The vertical singlet–triplet gap of 2-naphthol, by partitioning

2-Naphthol, C₁₀H₈O, has the SMILES Oc1ccc2ccccc2c1, whose order numbers its heavy atoms. It is held planar, with these (y, z) in Å: O1 (−0.84, 3.53), C2 (−0.31, 2.27), C3 (1.09, 2.05), C4 (1.59, 0.77), C5 (0.72, −0.36), C6 (1.21, −1.69), C7 (0.34, −2.76), C8 (−1.06, −2.54), C9 (−1.56, −1.26), C10 (−0.69, −0.13), C11 (−1.19, 1.20), H on O1 (−0.11, 4.17). The other hydrogens lie on the outer bisectors, with C–H = 1.09 Å. Ĥ is the Coulomb Hamiltonian of 8 of its 12 valence π electrons (68 electrons in all are frozen) in 8 orbitals: π₃² π₄² π₅² π₆² of Hartree–Fock (RHF) in 6-31G, and the lowest 4 of the 5 virtual π combinations closest to the STO-3G space. Its rounded integrals define a finite-basis problem, not the continuum one. Energies are in mEh, with totals counted from E(RHF) = −458.039 Eh. The Fock levels are π₃ −435 (20% on C3), π₄ −383 (20% on C11), π₅ −317 (23% on C3), π₆ −280 (21% on C11), π₇ 165 (20% on C4), π₈ 209 (22% on C10), π₉ 287 (17% each on C6 and C9) and π₁₀ 370 (19% on C2). Percentages are uncertified weights of orbitals on atoms and, below, of vectors in excitations i → a of the RHF determinant (only the largest are listed). The active orbitals are then relaxed to minimize the mean energy of the two states below (CASSCF), and keep their names.

Bound G = E(triplet) − E(singlet) between the lowest states of each spin in these orbitals (labels in Cs), from growing sets of perturbatively selected configurations. Bounds are rounded outwards. Widths are taken from the printed bounds; other table entries, intermediate steps and diagnostics use unrounded values.

As an exception, the bounds on G come from the printed bounds on the two energies. The Ritz bound U is rounded up.

Each set starts from the heaviest configuration in its spin's lowest state, as found by an untimed diagonalization. The kept configurations give a Ritz bound U, with residual r. Replacing Ĥ's block among the others by anything smaller gives a lower bound, as a small Schur complement. Two choices are a flat floor q, and a scaled diagonal U + κ(D − U), with D each configuration's mean energy. The best q and κ are found from that whole block, and proved by Cholesky factorizations. For small r, the scaled bound is usually about U − e₂/κ, where e₂ = Σr²/(D − U) is the second-order correction.

The singlet (1764 ¹A′ states) starts from RHF's occupations. Its largest second-order terms are 11.5 (π₅ π₆ → π₇ π₈), 7.61 (π₄ π₆ → π₇ π₉) and 5.53 (π₆² → π₇²). With a residual norm of 227.31 and q = 111, the flat bound is 56.15 − √(54.85² + 227.31²) ≈ −177.7.
kept | ms | U | ‖r‖ | q | flat bound | e₂ | κ | scaled bound | state that limits κ
1 | 1700 | 1.4 | 227 | 111 | −177.7 | 77.3 | 0.26 | −153.8 | 26% π₅ → π₇
6 | 1700 | −22.5 | 204 | 112 | −176.0 | 53.8 | 0.30 | −144.0 | 27% π₅ → π₇
28 | 1500 | −57.3 | 136 | 112 | −147.7 | 19.3 | 0.35 | −110.1 | 25% π₅ → π₇
107 | 1600 | −75.5 | 78.2 | 127 | −117.8 | 4.77 | 0.40 | −89.4 | 28% π₅ → π₇
316 | 1600 | −79.7 | 43.0 | 297 | −86.1 | 1.26 | 0.56 | −82.3 | 11% π₅ π₆ → π₈ π₉
796 | 2900 | −81.04 | 15.5 | 520 | −81.49 | 0.146 | 0.64 | −81.29 | 4.0% π₃ π₄² → π₇² π₉
With 316 kept, the scaled bound is 1.1 under the uncertified −81.204, and the flat one 4.9. Plain U − e₂ is no bound: with 1 kept it gives −75.9, above that −81.204.

The triplet (2352 ³A′ states) starts from π₆ → π₇. Left outside is a state that is 57% π₅ → π₇, too low for a useful κ. With a residual norm of 224.00 and q = 97, the flat bound is 122.21 − √(25.21² + 224.00²) ≈ −103.3.
kept | ms | U | ‖r‖ | q | flat bound | e₂ | κ | scaled bound | state that limits κ
1 | 2300 | 147.5 | 224 | 97 | −103.3 | – | – | – | 57% π₅ → π₇
8 | 1900 | 109.7 | 204 | 109 | −97.0 | – | – | – | 45% π₄ → π₇
36 | 3900 | 82.4 | 169 | 109 | −94.3 | 36.3 | 0.10 | −65.2 | 42% π₄ → π₇
132 | 3500 | 52.2 | 102 | 116 | −63.2 | 10.1 | 0.22 | −2.4 | 42% π₄ → π₇
400 | 4200 | 43.5 | 64.7 | 273 | 12.4 | 3.45 | 0.44 | 34.0 | 20% π₅ → π₁₀
1060 | 6800 | 39.92 | 25.8 | 366 | 37.05 | 0.469 | 0.59 | 39.01 | 6.3% π₄ π₅² → π₇ π₈²
With 400 kept, the scaled bound is 5.4 under the uncertified 39.375, and the flat one 27. Plain U − e₂ is no bound: with 36 kept it gives 46.1, above that 39.375. Ignoring the signs outside the kept 400, as Gershgorin's discs do, would cut κ from 0.44 to −1.12.

Row by row, with the better lower bound, G lies in [−104.7, 301.3], [−74.5, 253.7], [−7.9, 192.5], [73.1, 141.6], [113.7, 125.8] and [120.05, 121.21]. The last is [3.266, 3.299] eV, with a width of 0.96% of the uncertified |G| = 120.6 mEh. In this space the singlet is lower, as row 4 is the first to show.